Moments of a positive wave function for a quartic-plus-sextic potential in four dimensions

(a) A particle in four dimensions has H = −∇² + V with V = r⁶/4 − 2r⁴ (ħ²/2m = 1). E₀ is its lowest energy. Enclose E₀ by the method of Handy and Bessis, with no trial state.
(b) E₀ is its lowest energy with angular momentum ℓ = 2. The rest is as in (a).

Bounds are rounded outwards (lower ones down, upper ones up). Gaps and percentages come from the rounded numbers as printed.

(a) The ground state has no node, so work among radial states. Here ∇²ψ = ψ″ + 3ψ′/r, with weight r³.

The lowest eigenfunction ψ is positive, so μₙ = (r²ⁿ e^(r² − r⁴/8), ψ) are moments of a positive measure; set μ₀ = 1. Moving H onto the test function gives Eμₙ = (H(r²ⁿ e^(r² − r⁴/8)), ψ), which fixes each next moment.

Eμ₀ = −8μ₀ − μ₁ gives μ₁ = −E − 8. Now μ₁ ≥ 0, that is E ≤ −8.

Eμ₁ = −8μ₀ − 16μ₁ + μ₂ gives μ₂ = −E² − 24E − 120. By Cauchy–Schwarz, μ₀μ₂ − μ₁² ≥ 0, that is −E² − 20E − 92 ≥ 0. Its real zeros are near −12.8284 and −7.17. It is negative for E ≤ −12.83, so E₀ > −12.83.

Eμ₂ = −24μ₁ − 24μ₂ + 3μ₃ gives μ₃ = (−E³ − 48E² − 720E − 3072)/3. By Cauchy–Schwarz, μ₁μ₃ − μ₂² ≥ 0, that is −E⁴ − 44E³ − 672E² − 4224E − 9312 ≥ 0. Its real zeros are near −18.8, −12.4512, −7.20 and −5.52. It is negative on [−12.45, −8], so E₀ < −12.45.

So −12.83 ≤ E₀ ≤ −12.45, a gap of 6.0% of the zero-point energy (6.29). Numerically (uncertified) E₀ ≈ −12.672. On the same scale the lower bound misses it by 2.5%, and the upper bounds −8.00 and −12.45 by 74% and 3.5%.

(b) Writing ψ = r²Yf(r), with Y a spherical harmonic, makes f a radial function in 8 dimensions, with ∇²f = f″ + 7f′/r and weight r⁷.

The lowest eigenfunction f is positive, so μₙ = (r²ⁿ e^(r² − r⁴/8), f) are moments of a positive measure; set μ₀ = 1. Moving H onto the test function gives Eμₙ = (H(r²ⁿ e^(r² − r⁴/8)), f), which fixes each next moment.

Eμ₀ = μ₁ − 16μ₀ gives μ₁ = E + 16. Now μ₁ ≥ 0, that is E ≥ −16.

Eμ₁ = −16μ₀ − 24μ₁ + 3μ₂ gives μ₂ = (E² + 40E + 400)/3. By Cauchy–Schwarz, μ₀μ₂ − μ₁² ≥ 0, that is −E² − 28E − 184 ≥ 0. Its real zeros are near −17.5 and −10.5359. It is negative for E ≥ −10.53, so E₀ < −10.53.

Eμ₂ = −40μ₁ − 32μ₂ + 5μ₃ gives μ₃ = (E³ + 72E² + 1800E + 14720)/15. By Cauchy–Schwarz, μ₁μ₃ − μ₂² ≥ 0, that is −E⁴ − 68E³ − 1572E² − 14720E − 46720 ≥ 0. Its real zeros are near −31.2, −17.4, −12.604 and −6.85. It is negative on [−16, −12.7], so E₀ > −12.7.

So −12.70 ≤ E₀ ≤ −10.53, a gap of 27% of the height above the bottom of the well (8.06). Numerically (uncertified) E₀ ≈ −10.901. On the same scale the lower bounds −16.00 and −12.70 miss it by 63% and 22%, and the upper by 4.6%.